Lowest energy at 6 flux quanta per cell in a hexagonal lattice with plane group p31m

A spinless charge in the infinite plane has H = (−i∇ − A)² + V, with

V = −0.8 C₁
C₁ = sin(3x − 2y) + sin(3x − y) − sin(2x − 3y) − sin(2x + y) − sin(x − 3y) − sin(x + 2y)

The coordinates are the phases bᵢ·r of the cell's reciprocal basis, so ∇² = ∂x² + ∂x∂y + ∂y², with energies in units of ħ²b₁²/2m. Reciprocal vectors G = (h, j) have integer entries, and |G|² = h² + hj + j². Lengths are in units of 1/b₁. The field B = curl A is uniform, and B times the cell's area is 2π × 6. Bound the bottom E₀ of the spectrum.

Bounds are rounded outwards (lower ones down, upper ones up) unless marked ≈, and the factors exp(−X/2) and √(1 − exp(−X)) below are rounded up. Percentages come from the printed numbers.

The cell's area is 4π²/√0.75, so B ≈ 0.82699, and without V the Landau levels are (2n + 1)B. Term by term V ≥ −(0.8×6) = −4.8, and subdividing the cell proves V ≥ v = −3.52. Hence E₀ ≥ B + v ≥ −2.694. By the diamagnetic inequality, E₀ is also at least its value with no field, which plane waves put above −0.290. To mix the two, let K = (−i∇ − A)² ≥ B and write H = 0.3K + (0.7K + V). The bracket is at least the bottom of −0.7∇² + V, which plane waves put above −0.437. So E₀ ≥ 0.3B − 0.437 ≥ −0.189, better than either.

Let P project on the lowest Landau level. It turns a wave exp(iG·r) into exp(−X/2) times a unitary, with X = |G|²/2B. These are the waves of V and V²:

wave | G² | sum of coefficients' sizes ≤ | X | exp(−X/2) ≤
C₁ | 7 | 6 | 4.23 | 0.121
C₂ = cos x + cos y + cos(x − y) | 1 | 3 | 0.6046 | 0.740
C₃ = cos(2x − y) + cos(x − 2y) + cos(x + y) | 3 | 3 | 1.814 | 0.404
C₄ = cos(3x − 2y) + cos(3x − y) + cos(2x − 3y) + cos(2x + y) + cos(x − 3y) + cos(x + 2y) | 7 | 6 | 4.23 | 0.121
C₅ = cos(4x − 2y) + cos(2x − 4y) + cos(2x + 2y) | 12 | 3 | 7.26 | 0.027
C₆ = cos 4x + cos 4y + cos(4x − 4y) | 16 | 3 | 9.67 | 0.008
C₇ = cos(5x − 4y) + cos(5x − y) + cos(4x − 5y) + cos(4x + y) + cos(x − 5y) + cos(x + 4y) | 21 | 6 | 12.7 | 0.002
C₈ = cos 5x + cos 5y + cos(5x − 5y) | 25 | 3 | 15.1 | 0.001
C₉ = cos(6x − 3y) + cos(3x − 6y) + cos(3x + 3y) | 27 | 3 | 16.3 | 0.001
C₁₀ = cos(6x − 4y) + cos(6x − 2y) + cos(4x − 6y) + cos(4x + 2y) + cos(2x − 6y) + cos(2x + 4y) | 28 | 6 | 16.9 | 0.001

So ‖PVP‖ ≤ 4.8×0.121 = 0.5808. Each wave leaks out of the level with amplitude √(1 − exp(−X)), so the squared coupling to higher levels is at most (4.8×0.993)² ≤ 22.72. It's also at most ‖PV²P‖, and
V² = 1.92 + 0.64 C₂ − 0.64 C₃ − 0.64 C₄ − 0.64 C₅ + 0.64 C₆ + 0.64 C₇ + 0.64 C₈ − 0.64 C₉ − 0.32 C₁₀
makes that at most 1.92 + 1.92×0.74 + 1.92×0.404 + 3.84×0.121 + 1.92×0.027 + 1.92×0.008 + 3.84×0.002 + 1.92×0.001 + 1.92×0.001 + 1.92×0.001 ≤ 4.67. The two blocks of H are at least B − 0.5808 ≥ 0.2461 and 3B + v ≥ −1.0391. The 2×2 matrix with that diagonal and squared coupling 4.67 gives E₀ ≥ −2.652, which is no improvement. From above, the level's Gaussian state damps each wave by exp(−X). Centred at (0, 3/2)π, where C₁ ≈ 4.00, it gives E₀ ≤ 0.781.

The unitaries for (1, 0) and (0, 1) commute up to exp(±2πi × 1/6), so they reduce to 6×6 clock and shift matrices, times phases exp(iθ₁) and exp(iθ₂). Now let P keep N levels. At each θ, Ritz's method gives an upper bound. Any E < (2N + 1)B + v is a lower one if no eigenvalue falls below it on subtracting [PV²P − (PVP)²]/[(2N + 1)B + v − E] (Schur). The best state's energy is stationary in θ, so a grid of half-spacing δ misses it by at most ½Σ|V(G)|(|h| + |j|)²δ² ≈ 40.0δ², an allowance that the lower bounds include.

N | (2N + 1)B + v | E₀ ≥ | E₀ ≤ | width/(B − E₀) | allowance for θ | time
1 | −1.04 | −2.069 | 0.538 | 423% | 0.034 | 0.3 s
2 | 0.61 | −1.063 | 0.446 | 245% | 0.034 | 0.3 s
4 | 3.92 | −0.053 | 0.375 | 70% | 0.0038 | 4.2 s
8 | 10.54 | 0.195 | 0.230 | 5.7% | 0.0038 | 11 s
14 | 20.46 | 0.2055 | 0.2112 | 0.93% | 0.0038 | 15 s

So 0.2055 ≤ E₀ ≤ 0.2112, and the lattice lowers the energy by between 0.6157 and 0.6215. The table's percentages take B − E₀ as 0.6157. At other fields:

flux quanta | B | E₀ | B − E₀
0 | 0 | [−0.290, −0.289] | [0.289, 0.290]
3 | 0.4135 | [−0.019, 0.003] | [0.410, 0.433]
6 | 0.82699 | [0.2055, 0.2112] | [0.6157, 0.6215]
12 | 1.65399 | [0.704, 0.706] | [0.947, 0.950]